Delsarte–Yudin bounds for 67 particles on the sphere S³ with the Riesz repulsion 1/r²

N = 67 classical particles lie on the unit sphere in ℝ⁴, and r is the chord between two. The energy E sums 1/r² over all 2211 pairs, and E₀ is its minimum.

Bounds are rounded outwards (lower ones down, upper ones up) after allowing for numerical error, which can move even a round value. Gaps come from the printed bounds, and shares of the gap are rounded so that they add up.

With t = x·y = 1 − r²/2, a pair has f(t) = 1/(2 − 2t). The zonal polynomials of S³ are P₁ = t, P₂ = (4t² − 1)/3, P₃ = 2t³ − t, P₄ = (16t⁴ − 12t² + 1)/5, P₅ = (16t⁵ − 16t³ + 3t)/3, P₆ = (64t⁶ − 80t⁴ + 24t² − 1)/7, … By the addition theorem, each structure factor S_k = 1 + (2/67) Σ_pairs P_k(t) is a sum of squares. For h = Σ c_k P_k,
E = 2244.5 c₀ − 33.5 h(1) + Σ_pairs (f − h) + 33.5 Σ_(k≥1) c_k S_k,
so E₀ ≥ 2244.5 c₀ − 33.5 h(1) if h ≤ f and c₁, c₂, … ≥ 0.

Where should h touch f? The uniform moments are ⟨t^j⟩ = 0, 1/4, 0, 1/8, 0, 5/64, 0, 7/128, 0, … If S₁ to S_m vanished, a particle's 66 partners would have Σ t^j = 67⟨t^j⟩ − 1 = −1, 63/4, −1, 59/8, −1, 271/64, −1, 341/128, −1, … up to j = m. Rule m, the Gauss or Radau quadrature for these sums, puts w partners at each root t of a polynomial. As f's derivatives are nonnegative, its Hermite interpolant there is an h ≤ f. Each has c_k ≥ 0, and proves E₀ ≥ 33.5 Σ w f. The last column is the rule's own 1 + Σ w P_(m+1)(t), which no real configuration can make negative. All entries are calculated from the unrounded t and w.
m | polynomial | t (w) | f(t) | lower bound | S_(m+1)
1 | 66t + 1 | −0.015 (66) | 0.4925 | 1088 | −21
2 | (t + 1)(260t − 59) | −1 (13.02), 0.227 (52.98) | 0.2500, 0.6468 | 1256 | −23
3 | 248t² + 12t − 59 | −0.513 (32.39), 0.464 (33.61) | 0.3306, 0.9331 | 1409 | −11
4 | (t + 1)(354t² − 94t − 59) | −1 (4.56), −0.297 (36.07), 0.562 (25.37) | 0.2500, 0.3856, 1.142 | 1474.4 | −12
5 | 106t³ + 12t² − 49t − 2 | −0.719 (15.77), −0.041 (32.21), 0.647 (18.02) | 0.2908, 0.4805, 1.415 | 1526.3 | −6.7
6 | (t + 1)(752t³ − 162t² − 282t + 27) | −1 (2.05), −0.563 (20.69), 0.093 (28.62), 0.686 (14.64) | 0.2500, 0.3198, 0.5512, 1.592 | 1548.1 | −6.0
7 | 592t⁴ + 160t³ − 384t² − 60t + 27 | −0.826 (8.1), −0.368 (21.86), 0.211 (23.82), 0.713 (12.22) | 0.2738, 0.3656, 0.6334, 1.742 | 1560.59 | −2.4
8 | (t + 1)(720t⁴ + 32t³ − 432t² − 12t + 27) | −1 (0.91), −0.735 (10.76), −0.281 (21.13), 0.252 (21.67), 0.720 (11.53) | 0.2500, 0.2881, 0.3903, 0.6682, 1.788 | 1563.29 | 0.89
At m = 9, 64t⁵ + 80t⁴ − 32t³ − 48t² + 3 has a root outside (−1, 1). Rule 8 has S₁₀ = 8.5, S₁₁ = −0.89, S₁₂ = −2.2, S₁₃ = 0.43, S₁₄ = 1.7.

For an explicit h of degree 5, round the nodes to −0.7, −0.7, 0, 0, 0.6, 0.6 (doubled where h is tangent). Calculated unrounded and shown to 4 decimals, f's divided differences are
order 0: 0.2941, 0.2941, 0.5, 0.5, 1.25, 1.25
order 1: 0.173, 0.2941, 0.5, 1.25, 3.125
order 2: 0.173, 0.2941, 1.25, 3.125
order 3: 0.173, 0.7353, 3.125
order 4: 0.4325, 1.8382
order 5: 1.0813
h = 0.2941 + 0.173(t + 0.7) + 0.173(t + 0.7)² + 0.173(t + 0.7)²t + 0.4325(t + 0.7)²t² + 1.0813(t + 0.7)²t²(t − 0.6)
= 0.5 + 0.5t + 0.3093t² + 0.4001t³ + 1.2976t⁴ + 1.0813t⁵
= 0.7395 + 1.038 P₁ + 0.9618 P₂ + 0.7407 P₃ + 0.4055 P₄ + 0.2027 P₅.
Here f − h = (t + 0.7)²t²(t − 0.6)² f⁽⁶⁾(ξ)/720 ≥ 0, h(1) = 4.0882 and E₀ ≥ 1522.

Rule 8 violates S₁₁ ≥ 0. Linear programs go further, with h ≤ f proved in interval arithmetic.
degree | k > 8 held at S_k ≈ 0 | nearest shells t (w) with w ≥ 0.01, uncertified | lower bound | next S_k ≤ −0.002 (k ≤ 26) | seconds
11 | 11 | −0.276 (20.99), 0.253 (21.58), 0.72 (11.51) | 1563.35 | S₁₂ = −3.0 | 0.07
12 | 11, 12 | −0.185 (14.39), 0.267 (20.39), 0.722 (11.36) | 1563.73 | S₁₃ = −2.1 | 0.09
13 | 11, 12, 13 | −0.061 (9.67), 0.283 (18.66), 0.723 (11.24) | 1564.01 | S₁₄ = −1.7 | 0.08
14 | 11, 12, 13, 14 | 0.034 (9.3), 0.301 (16.47), 0.724 (11.14) | 1564.19 | S₁₅ = −0.51 | 0.06
26 | 11, 12, 13, 14, 15, 18, 21, 22, 23 | 0.06 (9.37), 0.306 (15.73), 0.724 (11.12) | 1564.23 | – | 0.1

The best of 1000 numerical descents has, numerically, 67 inequivalent sites, with t from −0.995 to 0.789. Its verified energy gives 1564.23 ≤ E₀ ≤ 1567.32. Random positions average 2211.0, so the correlation energy (the amount that the upper bound saves) is 643.7. Relative to the correlation energy, the gap is 74% at degree 1, 48% at 2, 25% at 3, 14% at 4, 6.4% at 5, 3.0% at 6, 1.0% at 7, 0.63% at 8, 0.62% at 11, 0.56% at 12, 0.51% at 13, 0.49% at 14 and 0.48% at 26.

Of the remaining gap of 3.09, Σ (f − h) supplies 52.9% (all shares are uncertified, and from unrounded values). Here the trial's pairs are assigned to the relaxed optimum's nearest shell in t, for the first 7 of 9:
r | partners, relaxed | partners, trial | share of gap
0.743 | 11.1 | 11.46 | 46.5%
1.178 | 15.7 | 14.69 | 6.1%
1.371 | 9.37 | 11.1 | 0.3%
1.612 | 14.7 | 8.81 | under 0.1%
1.663 | 3.12 | 8.42 | under 0.1%
1.804 | 4.81 | 4.99 | under 0.1%
1.892 | 6.12 | 3.91 | under 0.1%
The S_k supply 47.1%, with 12.5% from those that the next table leaves out. Forbidding P_k at degree 26 adds the last column to the relative gap. A 0 means zero within the solvers' tolerance.
k | c_k | relaxed S_k | trial S_k | share of gap | loss
1 | 1.20 | 0 | 7.9×10⁻⁷ | under 0.1% | 134%
2 | 1.29 | 0 | 0.00019 | 0.3% | 65%
6 | 0.340 | 0 | 0.010 | 3.8% | 5.5%
7 | 0.148 | 0 | 0.037 | 5.9% | 2.1%
8 | 0.0398 | 0 | 0.13 | 5.8% | 0.23%
9 | 0 | 2.2 | 3.4 | 0% | 0
10 | 0 | 5.5 | 2.8 | 0% | 0
11 | 0.0114 | 0 | 0.69 | 8.6% | 0.051%
12 | 0.0173 | 0 | 0.54 | 10.2% | 0.095%

No slack term can exceed the gap, so a ground state has every r ≥ 0.35 (by interval bounds on the last f − h; the trial's least is 0.650) and S₁ ≤ 3.09/(33.5c₁) ≤ 0.077, or |Σx| ≤ 2.3.